Moment hierarchy for the spin-1/2 Heisenberg model on the Shastry–Sutherland lattice, J = (1, 1)

Spins 1/2 sit on the infinite Shastry–Sutherland lattice (a square lattice with orthogonal diagonal dimers, equivalent to the tiling 3².4.3.4). Its 2D cell has four sites (A1 to A4), and A2(−1,0) is A2 shifted by (−1,0) cells. Each cell's ten bonds form two symmetry classes:
class 1, J₁ = 1: A1–A2, A1–A2(−1,0), A1–A3, A1–A3(0,1), A2–A4, A2–A4(0,1), A3–A4, A3–A4(−1,0) (making a connected net)
class 2, J₂ = 1: A1–A4(−1,1), A2–A3 (making dimers)
H = Σ J Sᵢ·Sⱼ counts each bond once, with ħ = 1. Bound the ground-state energy per site, e.

Bounds and proved ranges are rounded outwards (lower ends down, upper ends up), and a tiny safety margin can shift even round values. Gaps and percentages come from the printed numbers.

Let c₁, c₂ be the means of ⟨S·S⟩ over each class. Then e = 2c₁ + 0.5 c₂. Squares give a first bound. Their four-spin terms cancel by S×S = iS, and an unbonded pair is given its extreme S·S.
Let S be A1's spin, and L₁ the sum over A2, A2(−1,0), A3, A3(0,1) and L₂ the spin of A4(−1,1). For U = −2.9 S − 0.5 L₁ − 0.4 L₂ + iS×(L₁ + 0.9 L₂) and V = 1.4 + S·(L₁ + 0.9 L₂),
  0 ≤ U†·U + V² = 8.2675 + 9.5 S·L₁ + 8.53 S·L₂ + L₁² + 1.75 L₁·L₂ + 0.7675 L₂².
On average S·L₁ = 4c₁, S·L₂ = c₂, L₁² ≤ 5.5 + 2c₂, L₁·L₂ ≤ 0.5 + 2c₁ and L₂² = 0.75, so 41.5 c₁ + 10.53 c₂ ≥ −15.218125.
Multiplying by 4/83 gives e ≥ −0.73341 + R, with the remainder R = −0.00747 c₂ (rounded away from zero). Since c₂ ≤ 1/4, R ≥ −0.00187. So e ≥ −0.7353.

Any state bounds e from above. These repeat a unit along the given cell vectors, perhaps with commuting or disjoint gates on top, so that interval arithmetic can evaluate them on the infinite lattice.
optimized unit | repeated by | e ≤
four unentangled spins | (1,0) (0,1) | −0.375 + 10⁻⁶
four spins with 10 commuting gates exp(−iθSᶻSᶻ), one a bond, in local axes | (1,0) (0,1) | −0.5336
one 16-site cluster | (2,0) (0,2) | −0.5297
one 16-site cluster joined by three 4-site gates | (2,0) (0,2) | −0.5665

The matrix ⟨P†Q⟩ over any list of operators is positive semidefinite in every state. A ground state averaged over symmetries keeps its energy, so entries can be equated under translations and 8 point operations, and many vanish or coincide by spin symmetries and time reversal. Optimizing over the remaining entries, or moments, is a semidefinite program, whose dual certificate is verified in interval arithmetic. The list is centred on A1, with 1 included, and reach is the sum of an operator's sites' distances from the centre, in bonds. For example, with A1, A2, A4(−1,1) as sites 0 to 2, the matrix's real part, summed over components, includes
P \ Q | S₀ | S₁ | S₂ | iS₀×S₁ | iS₀×S₂
S₀ | 3/4 | c₁ | c₂ | −c₁ | −c₂
S₁ | c₁ | 3/4 | ⟨S₁·S₂⟩ | c₁ | 0
S₂ | c₂ | ⟨S₁·S₂⟩ | 3/4 | 0 | c₂
iS₀×S₁ | −c₁ | c₁ | 0 | 3/8 − (1/2)c₁ | (1/2)⟨S₁·S₂⟩
iS₀×S₂ | −c₂ | 0 | c₂ | (1/2)⟨S₁·S₂⟩ | 3/8 − (1/2)c₂

rung | operators added (how many) | moments | e ≥ | relative gap to −0.5665 | uncertified c₁, c₂ | seconds
1 | Sᵢ to reach 1 (6) | 6 | −1.1251 | 99% | −0.75, 0.75 | <0.1
2 | Sᵢ to reach 4 (54) | 65 | −1.1251 | 99% | −0.75, 0.75 | <0.1
3 | Sᵢ·Sⱼ on bonds to reach 4 (31) | 127 | −0.8045 | 42% | −0.43, 0.11 | <0.1
4 | Sᵢ×Sⱼ on bonds to reach 6 (66) | 429 | −0.6240 | 10% | −0.32, 0.04 | 0.3
5 | rank-2 SᵢSⱼ on bonds to reach 4 (31) | 429 | −0.6240 | 10% | −0.32, 0.04 | 0.2
6 | products of spins two steps apart to reach 2 (54) | 979 | −0.6179 | 9.1% | −0.32, 0.04 | 0.9
7 | three-spin products to reach 2 (40) | 1339 | −0.6051 | 6.8% | −0.33, 0.10 | 2
8 | Sᵢ×Sⱼ on bonds to reach 10 (177); products of spins two steps apart to reach 3 (108); three-spin products to reach 5 (252) | 6967 | −0.5976 | 5.5% | −0.33, 0.12 | 120
Rank 2 is the symmetric traceless part of the tensor product, and pairs two steps apart get all three products. Three-spin products live on connected triples, as Sᵢ(Sⱼ·Sₖ) and Sᵢ·(Sⱼ×Sₖ). The levels of a four-arm star require 4c₁ ≥ −1.5, but rungs 1, 2 and 3 have −3.00, −3.00 and −1.72. Rung 4 has −1.28.

Starting from rung 7's −0.6051, each group of operators is either dropped or extended by one shell, and the extensions' gains were used to choose rung 8:
operators | e ≥ if dropped | next reach (how many) | moments | e ≥ if extended
Sᵢ | −0.6202 | 5 (81) | 1700 | −0.6050
Sᵢ·Sⱼ on bonds | −0.6052 | 5 (54) | 1478 | −0.6051
Sᵢ×Sⱼ on bonds | −0.6208 | 7 (99) | 1725 | −0.6037
rank-2 SᵢSⱼ on bonds | −0.6051 | 5 (54) | 1478 | −0.6051
products of spins two steps apart | −0.6086 | 3 (108) | 1672 | −0.6040
three-spin products | −0.6179 | 3 (100) | 1567 | −0.6018
Dropping Sᵢ×Sⱼ on bonds costs most, 0.0157 or 41% of that rung's gap. Of the extensions that were run, that of three-spin products gains most, 0.0033 or 8.5% of that rung's gap. Adding Sᵢ·Sⱼ on bonds gained 0.3206 at first, but only 0.0001 of that is lost by dropping them now.

Rung 8 raises the −0.7353 worked out above to −0.5976, with a separate certificate that isn't printed. So −0.5976 ≤ e ≤ −0.5665, which is 0.1915 to 0.2226 below the unentangled state's −0.375. Diagonalizing 20 sites with periods (2,−1) (1,2) gives an uncertified −0.5890. Minimizing and maximizing a mean under rung 7 and e ≤ −0.5665 bounds it too.
symmetry-averaged mean | rung 8, uncertified | best trial state | proved range
c₁ | −0.328 | −0.327 | −0.347 to −0.242
c₂ | 0.115 | 0.176 | −0.162 to 0.231
S·S on A1–A4(−1,0) (2 steps) | 0.163 | not run | 0.015 to 0.234
S·S on A1–A4 (2 steps) | 0.194 | not run | 0.038 to 0.247
S·S on A1–A2(0,−1) (3 steps) | −0.136 | not run | −0.273 to 0.089
S·S on A1–A1(1,1) (3 steps) | 0.086 | not run | ≥ −0.250
S·S on A1–A4(1,1) (4 steps) | 0.093 | not run | not run

At other values of J₂, rung 7 and a state with commuting gates, its repeating unit and angles chosen afresh for each row, give these bounds, beside the rung's uncertified means:
J₂ | e ≥ | e ≤ | relative gap | c₁ | c₂ | S·S on A1–A4(−1,0)
0.25 | −0.6684 | −0.6126 | 9.1% | −0.35 | 0.20 | 0.20
0.5 | −0.6446 | −0.5860 | 10% | −0.35 | 0.18 | 0.20
0.75 | −0.6226 | −0.5597 | 11% | −0.34 | 0.17 | 0.19
1.25 | −0.5984 | −0.4998 | 20% | −0.30 | −0.001 | 0.12
1.5 | −0.6070 | −0.4923 | 23% | −0.25 | −0.16 | 0.07
2 | −0.7501 | −0.7499 | 0.027% | 0.00 | −0.75 | 0.00